Free energy of a lattice gas with plaquette interactions

Each site of the infinite square lattice is empty (0) or occupied (1). Every 2×2 block has Boltzmann weight 1 with no particle, one particle, just a pair along x or four particles; 2 with just a pair along y, just a diagonal pair or three particles. Bound κ = lim Z^(1/N), where Z sums these weights on a rectangle of N sites with free boundaries. The free energy per site is −kT ln κ.

Bounds are rounded outwards (lower ones down, upper ones up), and the gaps between them come from the printed numbers.

Let λₙ and μₙ be the growth factors of Z per row on an open strip and on a cylinder, with rows of n sites along y. Building Z column by column instead uses a matrix S that is symmetric, because the weights are mirror symmetric. Rayleigh's principle for S, with half of a strip as trial vector, gives κ^(n−m) ≥ λₙ/λₘ for odd m < n, and tr Sⁿ gives κⁿ ≤ μₙ for even n (Calkin–Wilf).

Each growth factor is the top eigenvalue of a transfer matrix T. Rows equivalent under spatial symmetry form one class. Entry (i, j) sums the weights of all rows of class j that can follow one of class i.

Strip of 1, on 0, 1: T = [1 1; 1 1], so λ₁ = 2.
Strip of 2, on 00, 01, 11: T = [1 2 2; 1 3 2; 2 4 1] has the characteristic factor x³ − 5x² − 7x + 3, so λ₂ ≈ 6.0715.
Cylinder of 2, joined both ways round, on 00, 01, 11: T = [1 2 4; 1 5 4; 4 8 1] has the characteristic factor x² − 6x − 45, so μ₂ = 3 + 3√6 ≈ 10.348.
Strip of 3, on 000, 001, 010, 011, 101, 111: T = [1 2 1 4 1 4; 1 2 2 6 1 4; 1 4 1 4 4 4; 2 6 2 5 4 2; 1 2 4 8 1 4; 4 8 4 4 4 1] maps (31, 38, 42, 47, 47, 53) to (596, 732, 813, 903, 910, 1025), so 903/47 ≤ λ₃ ≤ 910/47. Numerically, λ₃ ≈ 19.286.
Cylinder of 3, on 000, 001, 011, 111: T = [1 3 6 8; 1 5 12 8; 2 12 17 4; 8 24 12 1] maps (5, 7, 9, 10) to (160, 228, 287, 326), so 287/9 ≤ μ₃ ≤ 326/10. Numerically, μ₃ ≈ 32.231.
Strip of 4, on 0000, 0001, 0010, 0011, 0101, 0110, 0111, 1001, 1011, 1111: T = [1 2 2 4 2 2 8 1 4 8; 1 2 3 4 3 4 12 1 4 8; 1 3 3 6 5 2 8 2 10 8; 2 4 6 9 6 4 10 2 9 4; 1 3 5 6 9 4 12 2 10 8; 2 8 4 8 8 1 4 8 16 4; 4 12 8 10 12 2 5 8 12 2; 1 2 4 4 4 8 16 1 4 8; 2 4 10 9 10 8 12 2 9 4; 8 16 16 8 16 4 4 8 8 1] maps (6, 7, 8, 9, 10, 10, 11, 9, 11, 13) to (357, 439, 495, 548, 615, 606, 687, 541, 682, 777), so 357/6 ≤ λ₄ ≤ 439/7. Numerically, λ₄ ≈ 61.415.
Cylinder of 4, on 0000, 0001, 0011, 0101, 0111, 1111: T = [1 4 8 2 16 16; 1 6 12 5 28 16; 2 12 25 8 36 8; 1 10 16 17 40 16; 4 28 36 20 33 4; 16 64 32 32 16 1] maps (22, 31, 39, 45, 50, 57) to (2260, 3213, 4007, 4633, 5138, 5881), so 2260/22 ≤ μ₄ ≤ 3213/31. Numerically, μ₄ ≈ 102.96.

Each eigenvalue lies between a Rayleigh quotient and the largest ratio (Tv)ᵢ/vᵢ of a positive vector (Collatz–Wielandt), and what follows uses those enclosures unrounded, or the exact values. The table takes the best m, and gives the least gap so far in ln κ over the estimated entropy, Δ ≈ 0.597 per site.
n | m | κ ≥ | κ ≤ | gap/Δ | time
2 | 1 | 3.0357 | 3.2170 | 9.7% | <0.01 s
3 | 1 | 3.1053 | – | 5.9% | <0.01 s
4 | 3 | 3.18442 | 3.18540 | 0.052% | <0.01 s
5 | 3 | 3.18473 | – | 0.035% | <0.01 s
6 | 5 | 3.1850645 | 3.1850745 | 0.00053% | <0.01 s
7 | 5 | 3.1850669 | – | 0.00040% | <0.01 s
8 | 7 | 3.18506902 | 3.18506921 | 1.0×10⁻⁵% | <0.01 s
9 | 7 | 3.18506907 | – | 7.4×10⁻⁶% | <0.01 s
10 | 9 | 3.1850691035 | 3.1850691077 | 2.2×10⁻⁷% | 0.02 s

Parity matters here: λ₇/λ₆ = 3.18506941 exceeds κ and μ₃^(1/3) = 3.1824 is below κ. Strips and cylinders with rows along x give 3.185033 ≤ κ ≤ 3.185089 up to n = 10.

Altogether 1.1584739853 ≤ ln κ ≤ 1.1584739867. With all weights raised to the powers 1 ∓ 0.0001, μ₁₀ gives κ ≤ 3.1848903016 and κ ≤ 3.1852479284. As ln κ is convex in that power, chords to κ ≥ 3.1850691035 bound its slope, the mean log weight per site: 0.561391 ≤ ⟨ln w⟩ ≤ 0.561432. So the entropy has 0.597041 ≤ ln κ − ⟨ln w⟩ ≤ 0.597083.